Two electrons in a quartic double well, in one dimension

Two electrons (ħ = m = 1) move in the continuum on the whole line, in the potential v(x) = 0.1x⁴ − 0.2x². They have the softened Coulomb repulsion w(r) = 0.5/√(r² + 0.0625). E is the lowest singlet, and E′ the lowest triplet.

Bounds, including those on v, orbital energies and Onsager's cost, are rounded outwards (lower ones down, upper ones up); a tiny safety margin can shift even round values. Gaps come from the printed numbers.

Cutting the line at ±4 with Neumann conditions can only lower E, and v ≥ 22.399 outside. With one or two electrons out there, their repulsion dropped and the rest bounded as below, the energy is at least 0.169 + 22.399 = 22.568 or 2 × 22.399 = 44.798. So a lower bound for |x| < 4 holds on the whole line, up to 22.568.

Inside the cuts, orbitals 1 to 5 have energies of at least 0.169, 0.776, 1.735, 2.852, 4.105. Dropping w gives E ≥ 2 × 0.169 = 0.338.

Onsager: w is positive definite, so the two electrons with countercharges 0.6 and 0.6 at −0.75 and 0.75 have energy ≥ 0, self-terms included. In place of their repulsion, v gains 0.6w(|x + 0.75|) + 0.6w(|x − 0.75|), at a cost of ½(2 + 0.6² + 0.6²)w(0) + 0.36w(1.5) ≤ 2.839. The new levels inside the cuts give E ≥ 2 × 1.065 − 2.839 = −0.709, worse than dropping w.

A preliminary trial state gives E ≤ 0.97. Bazley's inequality w ≥ P[P(w + c)⁻¹P]⁻¹P − c holds for any projection P and shift c > 0. If P keeps the orbital products with energy under the cutoff 0.97 + c, all others stay at or above 0.97, and a finite matrix gives the bound. For the orbitals (1,1) alone, ⟨w⟩ ≈ 0.742 would become 1/0.9335 − 0.5 ≈ 0.571 at c = 0.5. The cutoff 1.47 keeps (1,1) and (1,2), where 1/(w + 0.5) ≈ [[0.934, 0], [0, 0.845]]. From unrounded entries and orbital energies, H becomes [[0.910, 0], [0, 1.629]], which gives 0.910. The final trial state's main configurations in the first eight orbitals have these uncertified weights.
orbitals | energy | in that matrix's lowest state | in the final trial state
(1,1) | 2 × 0.169 = 0.338 | 1.0000 | 0.9231
(2,2) | 2 × 0.776 = 1.552 | left out | 0.0524
(1,3) | 0.169 + 1.735 = 1.904 | left out | 0.0210
(3,3) | 2 × 1.735 = 3.470 | left out | 0.0017
(2,4) | 0.776 + 2.852 = 3.628 | left out | 0.0010
(4,4) | 2 × 2.852 = 5.704 | left out | 0.0002
(3,5) | 1.735 + 4.105 = 5.840 | left out | 0.0002
all others | – | under 0.0005 | 0.0004

Rayleigh–Ritz with walls at ±4 gives upper bounds, and gaps are relative to w's effect, 0.626.
c | cutoff | Neumann states | lower | upper | gap | time
0.5 | 1.47 | 2 | 0.91 | 1.09 | 29% | 20 ms
2 | 2.97 | 5 | 0.952 | 0.978 | 4.2% | 20 ms
7 | 7.97 | 19 | 0.9625 | 0.9660 | 0.56% | 20 ms
15 | 15.97 | 50 | 0.96356 | 0.96425 | 0.11% | 20 ms
30 | 30.97 | 127 | 0.96377 | 0.96392 | 0.024% | 40 ms
So 0.96377 ≤ E ≤ 0.96392. The trial state has ⟨w⟩ ≈ 0.515 and largest natural occupations 1.886, 0.107, 0.006, under 0.001.

The same method encloses the other state.
state | bound without w (inside the cuts) | main orbitals and weight | lower | upper | minus E
lowest triplet | 0.945 | (1,2), 99% | 1.248625 | 1.248641 | [0.284705, 0.284871]

Other repulsions give:
w | E | E′ − E
0.05/√(r² + 0.0625) | [0.41195, 0.41196] | [0.56559, 0.56561]
0.125/√(r² + 0.0625) | [0.51701, 0.51704] | [0.50698, 0.50702]
0.25/√(r² + 0.0625) | [0.68013, 0.68019] | [0.42010, 0.42017]
0.75/√(r² + 0.0625) | [1.19916, 1.19931] | [0.19250, 0.19269]